Weighted clusters for the mixed-field Ising antiferromagnet on the frustrated bilayer Lieb lattice, J = (1, 1, 1, 1), g = 6, h = 1.2

Spins 1/2 with Pauli matrices X, Y, Z sit on the infinite frustrated bilayer Lieb lattice. Its 2D cell has six sites (A1, A2, B1 to B4), and B1(0,−1) is B1 shifted by (0,−1) cells. Each cell's 19 bonds form four symmetry classes:
class 1, J₁ = 1: A1–B1, A1–B1(0,−1), A1–B4, A1–B4(−1,0), A2–B2, A2–B2(0,−1), A2–B3, A2–B3(−1,0) (in a layer, making separate nets)
class 2, J₂ = 1: A1–A2 (rungs, making dimers)
class 3, J₃ = 1: B1–B2, B3–B4 (rungs, making dimers)
class 4, J₄ = 1: A1–B2, A1–B2(0,−1), A1–B3, A1–B3(−1,0), A2–B1, A2–B1(0,−1), A2–B4, A2–B4(−1,0) (diagonals between the layers, making separate nets)
H = Σ J ZᵢZⱼ − h Σ Xᵢ − g Σ Zᵢ counts each bond once, with g = 6 and h = 1.2. Bound the ground-state energy per site, e.

Bounds are rounded outwards (lower ones down, upper ones up). Gaps and percentages come from the printed numbers.

Let z₁, z₂, z₃, z₄ be the means of ⟨ZZ⟩ over each class, x(A), x(B) those of ⟨X⟩ over each letter's sites and m(A), m(B) those of ⟨Z⟩ over each letter's sites. Then e = (4/3)z₁ + (1/6)z₂ + (1/3)z₃ + (4/3)z₄ − 0.4 x(A) − 0.8 x(B) − 2m(A) − 4m(B). A site's X term anticommutes with its half of its bonds plus its Z term, of norm 10.5 at an A site and 8.5 at a B site. Their squares add, so e ≥ −(1/3)√(1.2² + 10.5²) − (2/3)√(1.2² + 8.5²) ≥ −9.2457.

Any state bounds e from above. These repeat a unit along the given cell vectors, perhaps with commuting or disjoint gates on top, so that interval arithmetic can evaluate them on the infinite lattice.
optimized unit | repeated by | e ≤
six unentangled spins | (1,0) (0,1) | −4.3984
six spins with 19 commuting gates exp(−iθSᶻSᶻ), one a bond, in local axes | (1,0) (0,1) | −4.4053
one 14-site and one 10-site cluster | (2,0) (1,−2) | −4.4046
one 12-site cluster joined by two 4-site gates | (1,0) (0,2) | −4.4051

For Anderson's cluster bound, spread one cell's total couplings, 8 for z₁, 1 for z₂, 2 for z₃, 8 for z₄, −2.4 for x(A), −4.8 for x(B), −12 for m(A) and −24 for m(B), over the matching terms in a cluster, to make an operator W. Averaged over its symmetry copies, ⟨W⟩ = 6e in the ground state, so e ≥ λ/6 for its lowest eigenvalue λ. The weights can be tuned, and other terms added with weights that cancel over equivalent places, since neither changes that average. These are three of 32 clusters tried with tuned weights, each the best trade-off of bound and simplicity in its size range:
I, a tetrahedron: A1, A2, B1, B2
II, a triangle with five of its nine neighbours: A1, A2, B2, B1(0,−1), B3, B3(−1,0), B4, B4(−1,0)
III, a class-2 bond with its eight neighbours: A1, A2, B1, B2, B3, B4, B1(0,−1), B2(0,−1), B3(−1,0), B4(−1,0)

The table has certified lower bounds on e, with the number of free weights in brackets. The gap is from a row's best bound to the best trial state's energy, relative to that energy's magnitude, 4.4053.
cluster | sites | bonds by class | equal weights | tuned weights | added pair terms | added three-site terms | gap | seconds
I | 4 | 2+1+1+2 | −4.4090 | none free | none free | none free | 0.084% | <0.1
II | 8 | 6+1+2+6 | −4.4081 | −4.4075 (4) | −4.4075 (18) | −4.4075 (82) | 0.050% | 0.2
III | 10 | 8+1+4+8 | −4.4070 | none free | none free | none free | 0.039% | <0.1

Number the sites of I from 1 to 4. Equal weights put 4 for z₁ on 1–3, 2–4; 1 for z₂ on 1–2; 2 for z₃ on 3–4; 4 for z₄ on 1–4, 2–3; −1.2 for x(A) on 1, 2; −2.4 for x(B) on 3, 4; −6 for m(A) on 1, 2; −12 for m(B) on 3, 4. Interval Cholesky factorization proves W ≥ −26.4538, so e ≥ −4.4090.

The best lower bound is the table's entry for III with equal weights, whose certificate isn't printed. So −4.4070 ≤ e ≤ −4.4053. Diagonalizing 12 sites with periods (1,1) (1,−1) gives an uncertified −4.4054.

Reusing cluster III, without added terms, at other values of h gives these bounds, beside some of its uncertified means:
h | e ≥ | x(A) | x(B)
0.45 | −4.2062 | 0.40 | 0.05
0.7 | −4.2577 | 0.55 | 0.09
0.95 | −4.3255 | 0.65 | 0.12
1.45 | −4.5007 | 0.78 | 0.20
1.7 | −4.6054 | 0.83 | 0.25
2.2 | −4.8456 | 0.89 | 0.33
Used as a trial state at another h, the original ground state has energy e + (−(1/3)x(A) − (2/3)x(B))(h − 1.2), which can't be below that row's bound. Since e ≤ −4.4053, h = 1.45 gives (1/3)x(A) + (2/3)x(B) ≤ (−4.5007 + 4.4053)/(−0.25) ≤ 0.382 and h = 0.95 gives (1/3)x(A) + (2/3)x(B) ≥ (−4.3255 + 4.4053)/0.25 ≥ 0.319.